Can HeH₂³⁺ as a bent triatomic hold together at any size?

Nuclei 1–3, of charges 1, 2, 1, are fixed in the xy plane with R₁₂ = a, R₂₃ = a and an angle of 150° at 2, which the x axis bisects. An electron in ℝ³, at distances r₁, r₂, r₃ from them, has H = −½Δ − 1/r₁ − 2/r₂ − 1/r₃ in atomic units. Does its ground energy E(a), plus the nuclear repulsion, ever fall below He⁺'s −2? If the charges are multiplied by t, below which t* does some size fall under the scaled atom's −2t²?

Bounds are rounded outwards (lower ones down, upper ones up), with coefficients of −1/a² rounded up and sizes after "up to" rounded down. The gap comes from the printed bounds.

The point group C₂v makes the sites within {1,3} equivalent. The repulsion is u/a with u = 4/1 + 1/1.93, which with exact distances is between 4.51 and 4.52. So HeH₂³⁺ can be bound only where B = a(−2 − E) exceeds u.

Large a. For any vector field F, ‖∇ψ + Fψ‖² ≥ 0 shows that E is above the least value of W = potential + ½div F − ½F². Take F radial, of size Z(1 − r²/(0.5a)²), within 0.5a of each nucleus Z, and zero elsewhere. There the other charges Z′, at distances xa, attract by at most Φ/a + Gr/a², with Φ = Σ Z′/x and G = Σ Z′/(x(x − 0.5)). So W ≥ −Z²/2 − Φ/a − Gr/a² + (Z²r²/2 − 2Zr)/(0.5a)². Minimizing over r leaves −Z²/2 − Φ/a − (2 + 0.25G/Z)²/(0.5a²). Outside, W is harmonic, and it jumps up on leaving a sphere, so it is no lower. With exact distances and Φ and G rounded up, E is above the least of these:
site 1: Φ = 2/1 + 1/1.93 ≈ 2.52 and G = 2/(1×0.5) + 1/(1.93×1.43) ≈ 4.37, giving −0.5 − 2.52/a − 19.2/a²;
site 2: Φ = 2/1 ≈ 2 and G = 2/(1×0.5) ≈ 4, giving −2 − 2/a − 12.5/a².

Small a. E rises with a (Lieb–Simon) from the united atom's −8, so B ≤ u up to a = 4.51/6 ≥ 0.75. Birman–Schwinger floors carry that on. They keep 4 shells of Sturmians a site, and overstate the attraction by giving all later shells the next one's strength, 1/5:
E(0.75) ≥ −4.51 covers a ≤ 4.51/2.51, so up to 1.7.
E(1.7) ≥ −3.28 covers a ≤ 4.51/1.28, so up to 3.5.
E(3.5) ≥ −2.9 covers a ≤ 4.51/0.9, so up to 5.
From 5 on, the large-a formula gives B ≤ 4.50 ≤ 4.51. So no size of this HeH₂³⁺ is bound. With 1, 2 and 3 shells the steps only get to 1.7, 2.8 and 3.9. It takes 3 steps with 4 shells (40 ms) and 3 steps with 6 shells (0.1 s).

Charges times t, at size a/t, have t² times the energy and t³ times the repulsion, so t* = sup B/u. (Below it the cluster beats one atom and bare nuclei, though it may still break up in other ways.) The floors below use 15 shells, or where starred Neumann bracketing with a sphere around each nucleus. Between rows E rises, and a²E lies above its chord, being a minimum of functions linear in a. That gives a ceiling on B throughout the stretch from the row before. The last column, from Gaussians, is uncertified.
a | E ≥ | B ≤ | B ≤, throughout | B ≈
0.25 | −6.507 | 1.13 | 1.50 | 1.13
0.5 | −5.267 | 1.64 | 1.64 | 1.63
0.75 | −4.488 | 1.87 | 1.87 | 1.86
1 | −3.969 | 1.97 | 1.98 | 1.97
1.25 | −3.609 | 2.02 | 2.03 | 2.01
1.5 | −3.349 | 2.03 | 2.05 | 2.02
2 | −3.013 | 2.03 | 2.10 | 2.01
2.5 | −2.811 | 2.03 | 2.09 | 2.01
3 | −2.679 | 2.04 | 2.08 | 2.00
4 | −2.518 | 2.08 | 2.20 | 2.00
5 | −2.426 | 2.13 | 2.22 | 2.00
6 | −2.368 | 2.21 | 2.27 | 2.00
7.5 | −2.316 | 2.37 | 2.48 | 2.00
10 | −2.275 | 2.75 | 2.96 | 2.00
12.5 | −2.219* | 2.74 | 3.03 | 2.00
Beyond 12.5, the large-a formula gives B ≤ 3. At a = 1.5 a Sturmian trial function has E ≤ −3.341, so B reaches 2.01. The ceiling 3.03 comes from 10 ≤ a ≤ 12.5, where B is really about 2.00. So 2.01/4.52 ≤ t* ≤ 3.03/4.51, or t* is in [0.444, 0.672], a gap of 51% of the lower end.